A particle in an octomino

· A B C
D E F ·
G H · ·

A to H are unit squares. Bound the lowest eigenvalue λ of the continuum −∇² in the lettered region, with ψ = 0 on its walls. How is the kinetic energy shared between the directions?

Bounds, including the ranges in percent, are rounded outwards (lower ones down, upper ones up). Gaps and those ranges come from the printed bounds.

Enlarging the region lowers λ, so the enclosing 4×3 box gives λ ≥ π²(1/16 + 1/9) ≥ 1.713. Rounding it into a disc of the same area 8 also lowers it (Faber–Krahn), so λ ≥ 2.4048²π/8 ≥ 2.271. Along a wall-to-wall chord of length ℓ, the kinetic energy is at least π²/ℓ² per unit probability. Summed over the axis-parallel chords through a point, 1/ℓ² is 1/9 + 1/9 = 2/9 in A and E; 1/9 + 1/4 = 13/36 in B, D, F and H; 1/4 + 1/4 = 1/2 in G; 1/9 + 1 = 10/9 in C. So λ ≥ 2π²/9 ≥ 2.193.

The inscribed 2×2 rectangle ABEF gives λ ≤ π²/2 ≤ 4.935. A better trial state mixes the normalized ground states of four rectangles, each extended by zero: u₁ on ABEF (2×2, level 4.935), u₂ on DEGH (2×2, level 4.935), u₃ on AEH (1×3, level 10.97) and u₄ on DEF (3×1, level 10.97). Where they overlap, (∫uᵢuⱼ, ∫∇uᵢ·∇uⱼ) is (0.101, −0.500) for u₁u₂; (0.486, 1.74) for u₁u₃, u₁u₄, u₂u₃ and u₂u₄; (0.512, 1.13) for u₃u₄. These are rounded to the safe side, and ψ = 10u₁ + 10u₂ + u₃ + u₄ has ∫ψ² ≥ 262.104 and ∫|∇ψ|² ≤ 1050.4, so λ ≤ 4.008.

Hersch's method gives each shared edge its own number p, and adds p∫ψ² over that edge to the energy on one side and −p∫ψ² on the other, which changes nothing in total. Each square then separates into intervals with these Robin coefficients at their ends (∞ at walls), and λ is at least the lowest square's level. The table gives each interval's two coefficients and its ground state, with rounded constants and coordinates measured within the square, and adds up the exact levels, each rounded down.

square | x ends: ground state | y ends: ground state | level ≥
A | (∞, 0.2): sin(1.69x) | (−0.9, ∞): sin(0.542(1−y)) | 2.85 + 0.29 = 3.14
B | (−0.2, 2.6): sin(1.01(1−x) + 0.37) | (−0.1, ∞): sin(1.50(1−y)) | 1.01 + 2.26 = 3.27
C | (−2.6, ∞): sinh(2.57(1−x)) | (∞, ∞): sin(πy) | −6.61 + 9.86 = 3.25
D | (∞, −1): x | (0.4, ∞): sin(1.79(1−y)) | 3.20
E | (1, 0.8): cos(1.25x − 0.68) | (1, 0.9): cos(1.28y − 0.66) | 1.55 + 1.63 = 3.18
F | (−0.8, ∞): sin(0.759(1−x)) | (∞, 0.1): sin(1.63y) | 0.57 + 2.66 = 3.23
G | (∞, −0.4): sin(1.26x) | (∞, −0.4): sin(1.26y) | 1.59 + 1.59 = 3.18
H | (0.4, ∞): sin(1.79(1−x)) | (∞, −1): y | 3.20

Hence λ ≥ 3.14, set by A. Subdividing tightens this. Each row below uses the optimal p on its grid for the lower bound, and Rayleigh–Ritz with piecewise biquadratic functions for the upper one. Graded parts grow as 1:3:5:… from both ends.

parts per side | numbers p | functions | lower | upper | gap/upper | time
1 | 9 | 19 | 3.20 | 3.73 | 14% | 6 ms
2 equal | 50 | 101 | 3.41 | 3.69 | 7.6% | 10 ms
4 equal | 228 | 457 | 3.54 | 3.67 | 3.5% | 30 ms
8 equal | 968 | 1937 | 3.602 | 3.654 | 1.4% | 90 ms
8 graded | 968 | 1937 | 3.620 | 3.650 | 0.82% | 90 ms
16 graded | 3984 | 7969 | 3.6404 | 3.6489 | 0.23% | 0.5 s

The certificate's 3.14 closes 63% of the gap between Faber–Krahn's 2.271 and the upper bound 3.6489.

Let T be the ground state's kinetic energy along the x axis. Multiplying that term by t is the same as dividing lengths along the axis by √t, and the new level is at most 3.6489 + (t − 1)T.

t | lower | upper | hence
0.25 | 2.1580 | 2.1654 | T ≤ 1.99
0.64 | 2.984 | 2.996 | T ≤ 1.85
0.81 | 3.297 | 3.311 | T ≤ 1.86
1.21 | 3.995 | 4.012 | T ≥ 1.64
1.44 | 4.379 | 4.398 | T ≥ 1.65
4 | 8.225 | 8.260 | T ≥ 1.52

With 3.6404 ≤ λ ≤ 3.6489, T is 45% to 51% of λ along x (the best trial state has 48.0%).